From density inequalities to an energy bound: Rb¹⁴⁺

Rb¹⁴⁺ (vanadium-like rubidium) has 23 electrons and a fixed nucleus, with H = Σᵢ(−½∇ᵢ² − 37/rᵢ) + W (continuum, nonrelativistic, atomic units), where W sums 1/rᵢⱼ over 253 pairs. A state with density ρ has kinetic energy T ≥ K∫ρ^(5/3) with K = 2.235 (Lieb–Thirring, with Frank, Hundertmark, Jex and Nam's constant), and ⟨W⟩ ≥ D(ρ) − C∫ρ^(4/3) with C = 1.68 (Lieb–Oxford), where D is the Hartree energy. Use them to bound Rb¹⁴⁺'s lowest energy E.

Bounds are rounded outwards (lower ones down, upper ones up). Gaps and percentages come from the printed numbers.

The Hartree–Fock determinant [Ar] 3d⁵ ⁶S gives E ≤ −2848. It has T = 2849 against K∫ρ^(5/3) = 2071, and a repulsion 86 below its Hartree energy against the allowance C∫ρ^(4/3) = 181 (ρ spherically averaged). So Lieb–Thirring gives away 778, or 27% of T, and Lieb–Oxford 95.

Without W, Lieb–Thirring gives E ≥ −1.471 × 37² × 23^(1/3) ≥ −5727, where the exact shells give −37²(2/2 + 8/8 + 13/18) ≥ −3727. To keep W, use D(ρ) ≥ ∫Vρ − D(σ), which drops D(ρ − σ) ≥ 0. Here σ is a sum of Gaussians of charges q and radii a, with the potential V = Σq erf(r/a)/r. Then E ≥ 23μ − D(σ) + ∫min[Kρ^(5/3) − Cρ^(4/3) − (37/r − V + μ)ρ], minimized over ρ at each point. With (q, a) = (0.33, 0.0069), (1.9, 0.033), (6.5, 0.1), (14.3, 0.28) and μ = −21, E ≥ −4669. That is still 942 below the bare shells.

Instead, apply Lieb–Thirring only to a share ε of T, just to tame the concave term, and keep the rest exact. As f(ρ) = εKρ^(5/3) − Cρ^(4/3) ≥ −C²ρ/(4εK), that costs about εT + 23C²/(4εK) = 2849ε + 7.26/ε, which suggests ε ≈ 0.050. The full bound is best at ε = 0.049, which leaves 23 electrons in h = −0.4755∇² − 37/r + V − C²/(0.196K), a shift of about 6.44. Then (q, a) = (1.4, 0.025), (6.8, 0.11), (14.8, 0.39) gives D(σ) ≤ 858.34 (the unrounded sum of self-energies near 31.3, 168, 224 and cross terms near 95.2, 59.8, 280) and, per electron, the lower bounds 1s² −578.95, 2s² −93.20, 2p⁶ −86.10, 3s² −29.50, 3p⁶ −27.06, 3d⁵ −22.87, so E ≥ −2196.61 − 858.34 ≥ −3055.

A better line under f is a tangent to its convex envelope g, taken at the local value of σ: f(ρ) ≥ g(σ) + g′(σ)(ρ − σ). For ε = 0.067, g = f above ρ = (C/(2εK))³ = 177, where the determinant has about 6.7 electrons. Now h = −0.4665∇² − 37/r + V + g′(σ), with (q, a) = (0.18, 0.012), (1.3, 0.029), (6.6, 0.11), (14.9, 0.38). The tables give its terms at a few radii (adding V's parts as rounded), and then its filled levels beside the unscreened ones.

r | σ | V | g′(σ)
0.02 | 8020 | 9 + 44 + 67 + 44 = 164 | 55.2
0.05 | 1260 | 4 + 26 + 63 + 44 = 137 | 4.92
0.1 | 435 | 2 + 13 + 53 + 43 = 111 | −2.64
0.2 | 69.6 | 0.9 + 6.5 + 32.7 + 40.5 = 80.6 | −4.71
0.5 | 8.63 | 0.4 + 2.6 + 13.2 + 27.9 = 44.1 | −4.71
1 | 0.0479 | 0.2 + 1.3 + 6.6 + 14.9 = 23.0 | −4.71

subshell | electrons | −37²/(1.866n²) | determinant's orbital energy | level ≥
1s | 2 | −734 | −567 | −553.73
2s | 2 | −183 | −90.3 | −90.44
2p | 6 | −183 | −83.2 | −84.58
3s | 2 | −81.5 | −25.4 | −27.71
3p | 6 | −81.5 | −22.6 | −25.49
3d | 5 | −81.5 | −18.7 | −21.46

With D(σ) ≤ 866.83 (the unrounded sum of self-energies near 1.08, 23.2, 158, 233 and cross terms near 8.41, 12.1, 7.96, 85.1, 57.4, 280) and ∫[σg′(σ) − g(σ)] ≤ 46.49, E ≥ −2111.48 − 866.83 − 46.49 ≥ −3025. Other shares, with σ refitted, give:

ε | constant shift: E ≥ | tangent: E ≥ | gain
0.02 | −3184 | −3184 | none
0.03 | −3092 | −3087 | 5
0.1 | −3145 | −3038 | 107
0.3 | −3974 | −3216 | 758

Evaluating each step in the determinant splits the gap (uncertified):

step | constant, ε = 0.049 | tangent, ε = 0.067
Lieb–Oxford | 95.0 | 95.0
Lieb–Thirring on εT | 38.1 | 52.1
replacing f by a line | 68.2 | 25.2
D(ρ − σ) | 0.3 | 0.4
the rest (orbital relaxation, mesh and rounding) | 5.4 | 4.3

The pointwise, constant and tangent bounds miss the determinant by 64%, 7.3% and 6.2% of its energy. In the last, Lieb–Oxford causes 54% of the gap. The bound −3025 closes 80% of the bare shells' gap. Onsager's smearing, which needs no share of T, gives the best bound, E ≥ −2926. The pointwise, constant and tangent bounds took 0.4, 0.7 and 4 seconds, but the constant one started from the σ of Onsager's bound, which took 2.